5 + 7 unequal charges on the sphere S³ with the Riesz repulsion 1/r²

12 classical particles lie on the unit sphere in ℝ⁴: 5 of kind A with charge q = 1 and 7 of kind B with charge q = 3. A pair at chord distance r has the energy qq′ times 1/r². Enclose the lowest total energy E₀.

Bounds are rounded outwards (lower ones down, upper ones up). Unless stated otherwise, gaps come from the printed bounds.

With t = x·y = 1 − r²/2, two unit charges have f(t) = 1/(2 − 2t). The zonal polynomials of S³ are P₁ = t, P₂ = (4t² − 1)/3, P₃ = 2t³ − t, P₄ = (16t⁴ − 12t² + 1)/5, … By the addition theorem, Σ_ij z_i z_j P_k(t_ij) ≥ 0 for any weights z.

First take z = q. Then any h = Σ c_k P_k ≤ f with c₁, c₂, … ≥ 0 gives E₀ ≥ [676c₀ − 68h(1)]/2, as Σq = 26 and Σq² = 68. That is the Delsarte–Yudin problem for M = 169/17 ≈ 9.941 equal particles. If their low multipoles vanished, a particle's partners would have Σ t^j = M⟨t^j⟩ − 1, with the uniform average ⟨t^j⟩, that is −1, 1.4853, −1, 0.2426, … The best h of degree m touches f at the nodes t of their Gauss or Radau rule, with weights w, and proves 34 Σ w f. The table uses the unrounded t and w.
m | t (w) | f(t) | lower bound
1 | −0.112 (8.94) | 0.4497 | 136.7
2 | −1 (1.46), 0.061 (7.48) | 0.2500, 0.5325 | 147.89
3 | −0.740 (2.51), 0.133 (6.44) | 0.2874, 0.5765 | 150.62

A single h touches f at the same t for all pairs, whatever their charges. Instead give pairs of the kinds a and b their own h_ab = c_ab + Σ G_k[a, b] P_k ≤ f. If the matrices G_k are positive semidefinite, each multipole term T_k = ½ Σ_ij q_i q_j G_k[a_i, a_j] P_k(t_ij) is nonnegative, and E is a constant plus Σ_pairs qq′(f − h_ab) + Σ T_k. A certificate of degree 3, checked in interval arithmetic, is
h_AA = 0.6652 + 0.87 P₁ + 0.691 P₂ + 0.401 P₃
h_AB = 0.6422 + 0.713 P₁ + 0.462 P₂ + 0.178 P₃
h_BB = 0.6029 + 0.585 P₁ + 0.309 P₂ + 0.08 P₃
The G_k pass an exact positivity test, with determinants 0.00058, 7.5×10⁻⁵, 0.00040. The constant is qq′c_ab for each pair, less ½q² Σ_k G_k[a, a] for each particle:
E₀ ≥ 10 × 0.6652 + 105 × 0.6422 + 189 × 0.6029 − 2.5 × 1.962 − 31.5 × 0.974 = 152.4451.

Semidefinite programs give the best certificates. The middle columns are the dual optimum's nearest shell with at least 0.05 partners, as t (partners), and are uncertified.
degree | A around A | A around B | B around B | lower bound | seconds
1 | 0.02 (4) | −0.06 (5) | −0.147 (6) | 137.0 | 0.07
2 | 0.274 (2.36) | 0.147 (4.36) | −0.002 (5.01) | 148.62 | 0.1
3 | 0.497 (1.35) | 0.279 (3.44) | 0.028 (4.65) | 152.499 | 0.1
4 | 0.497 (1.35) | 0.279 (3.44) | 0.028 (4.65) | 152.499 | 0.1
7 | 0.497 (1.35) | 0.279 (3.44) | 0.028 (4.65) | 152.499 | 0.2
14 | 0.497 (1.35) | 0.279 (3.44) | 0.028 (4.65) | 152.499 | 0.3

The best of 800 numerical descents has its nearest pairs in these ranges (up to four in a row).
pairs | t (partners) | energy of all such pairs
A around A | 0.54 (1.6), 0.08 (0.8), −0.57 (1.6) | 6.6886
A around B | 0.35 to 0.29 (2), 0.23 to 0.19 (1.14), −0.61 (1.71), −0.88 (0.14) | 57.9332
B around B | 0.19 (0.29), 0.12 (1.14), 0.04 to 0.01 (2.29), −0.14 (1.14) | 88.5093
So 152.499 ≤ E₀ ≤ 153.132. Relative to the correlation energy (the 150.9 saved over random positions), the gap is 1.7% with a single h of degree 3, and with matrices 11% at degree 1, 3.0% at 2, 0.42% at 3, 0.42% at 4, 0.42% at 7 and 0.42% at 14.

From unrounded values, the last gap comes from f − h on BB pairs (29%), f − h on AA pairs (23%), f − h on AB pairs (20%), T₃ (17%) and other terms, each no larger (11% in all). In the degree-14 certificate, the top eigenvectors of G₁, G₂, …, times the charges, weight a B 2.46, 2.01, 1.34 times as much as an A, against the charge ratio 3.